8 bosons with Coulomb and linear forces in 2D

In the 2D continuum (ħ = 1), 8 bosons have H = Σ pᵢ²/2 + Σ (−1/rᵢⱼ + 2rᵢⱼ), with 28 pairs. Bound the lowest energy E at zero total momentum.

Final and intermediate bounds are rounded outwards (lower ones down, upper ones up), with their coefficients rounded in the safe direction. Gaps come from the printed numbers.

1. Hall and Post's identity. At zero total momentum Σ pᵢ² = Σ (pᵢ − pⱼ)²/8, so H is 1/4 of a sum over pairs of h = −∇² − 4/r + 8r.

2. A Coulomb envelope. Positive powers of r are convex in 1/r, so they lie above their tangents, and −∇² − g/r ≥ −g²/(2ℓ + 1)² at angular momentum ℓ.
Touching at r = 0.1, h ≥ −∇² + 1.6 − 4.08/r ≥ 1.6 − 4.08²/1 ≥ −15.05.
So E ≥ 7(−15.05) ≥ −105.4.

3. Local energies. If φu > 0 and Q = r(h − ε)(φu)/φ ≥ 0, then h ≥ ε at that angular momentum, by Barta's inequality. The polynomial u is the series solution of Q = 0, cut off and rounded down.
ε = −14.25, φ = exp(−5r): Q = −ru″ − (1 − 10r)u′ + (1 − 10.75r + 8r²)u.
Then u = 1 + r gives Q ≥ 0.25r − 2.75r² + 8r³ ≥ 0, as 2.75² ≤ 4·0.25·8.
ε = −14.12, φ = exp(−5.7r): Q = −ru″ − (1 − 11.4r)u′ + (1.7 − 18.37r + 8r²)u.
Then u = 1 + 1.7r + 0.975r² gives Q ≥ 0.6585r² − 4.311r³ + 7.8r⁴ ≥ 0, as 4.311² ≤ 4·0.6585·7.8.
The first polynomial gives E ≥ 7(−14.25) = −399/4 ≥ −99.8, and the last E ≥ 7(−14.12) ≥ −98.9.

4. A trial state. With all 8 in exp(−r²/2), the relative motion has the oscillator energy 7, half of it kinetic, and Σ⟨1/rᵢⱼ⟩ = 28·√(π/2) ≥ 35.092 and Σ⟨rᵢⱼ⟩ = 28·√(π/2) ≤ 35.093.

5. The upper bound. Stretching that state by t gives ⟨H⟩ ≤ 7/(2t²) − 35.092/t + 70.186t. At t = 0.19, E ≤ −74.4.

Result: −98.9 ≤ E ≤ −74.4. Relative to the trial state's kinetic energy, (7/2)/0.19² ≈ 97.0, the gaps are 32.0% (Coulomb envelope), 26.2% (first polynomial) and 25.3% (last polynomial). The pair's numerical solution, which guided each ε, would give −98.5 (uncertified).

Second case. 8 bosons have H = Σ pᵢ²/2 + Σ (−1/rᵢⱼ + 5rᵢⱼ), with 28 pairs.

1. Hall and Post's identity. At zero total momentum Σ pᵢ² = Σ (pᵢ − pⱼ)²/8, so H is 1/4 of a sum over pairs of h = −∇² − 4/r + 20r.

2. A Coulomb envelope.
Touching at r = 0.1, h ≥ −∇² + 4 − 4.2/r ≥ 4 − 4.2²/1 = −13.64.
So E ≥ 7(−13.64) ≥ −95.5.

3. Local energies.
ε = −12.0, φ = exp(−5.5r): Q = −ru″ − (1 − 11r)u′ + (1.5 − 18.25r + 20r²)u.
Then u = 1 + 1.5r gives Q ≥ 0.5r − 7.38r² + 30r³ ≥ 0, as 7.38² ≤ 4·0.5·30.
ε = −11.53, φ = exp(−6.6r): Q = −ru″ − (1 − 13.2r)u′ + (2.6 − 32.03r + 20r²)u.
Then u = 1 + 2.6r + 2.262r² gives Q ≥ 0.002r + 2.32r² − 20.452r³ + 45.24r⁴ ≥ 0, as 20.452² ≤ 4·2.32·45.24.
The first polynomial gives E ≥ 7(−12.0) = −84, and the last E ≥ 7(−11.53) ≥ −80.8.

4. A trial state. As in the last case.

5. The upper bound. Stretching that state by t gives ⟨H⟩ ≤ 7/(2t²) − 35.092/t + 175.47t. At t = 0.17, E ≤ −55.4.

Result: −80.8 ≤ E ≤ −55.4. Relative to the trial state's kinetic energy, (7/2)/0.17² ≈ 121, the gaps are 33.1% (Coulomb envelope), 23.6% (first polynomial) and 21.0% (last polynomial). The pair's numerical solution would give −79.8 (uncertified).

Third case. 8 bosons have H = Σ pᵢ²/2 + Σ (−1/rᵢⱼ + 12rᵢⱼ), with 28 pairs.

1. Hall and Post's identity. At zero total momentum Σ pᵢ² = Σ (pᵢ − pⱼ)²/8, so H is 1/4 of a sum over pairs of h = −∇² − 4/r + 48r.

2. A Coulomb envelope.
Touching at r = 0.1, h ≥ −∇² + 9.6 − 4.48/r ≥ 9.6 − 4.48²/1 ≥ −10.48.
So E ≥ 7(−10.48) ≥ −73.4.

3. Local energies.
ε = −7.0, φ = exp(−6.4r): Q = −ru″ − (1 − 12.8r)u′ + (2.4 − 33.96r + 48r²)u.
Then u = 1 + 2.4r gives Q ≥ 2.52r − 33.6r² + 115r³ ≥ 0, as 33.6² ≤ 4·2.52·115.
ε = −6.2, φ = exp(−7.9r): Q = −ru″ − (1 − 15.8r)u′ + (3.9 − 56.21r + 48r²)u.
Then u = 1 + 3.9r + 5.15r² gives Q ≥ 0.02r + 11.60r² − 102.3r³ + 247.2r⁴ ≥ 0, as 102.3² ≤ 4·11.60·247.2.
ε = −5.92, φ = exp(−8.9r): Q = −ru″ − (1 − 17.8r)u′ + (4.9 − 73.29r + 48r²)u.
Then u = 1 + 4.9r + 9.485r² + 8.113r³ gives Q ≥ 0.0045r² + 13.032r³ − 139.33r⁴ + 389.42r⁵ ≥ 0, as 139.33² ≤ 4·13.032·389.42.
The first polynomial gives E ≥ 7(−7.0) = −49, and the last E ≥ 7(−5.92) ≥ −41.5.

4. A trial state. As in the last case.

5. The upper bound. Stretching that state by t gives ⟨H⟩ ≤ 7/(2t²) − 35.092/t + 421.12t. At t = 0.155, E ≤ −15.4.

Result: −41.5 ≤ E ≤ −15.4. Relative to the trial state's kinetic energy, (7/2)/0.155² ≈ 146, the gaps are 39.7% (Coulomb envelope), 23.0% (first polynomial) and 17.9% (last polynomial). The pair's numerical solution would give −40.3 (uncertified).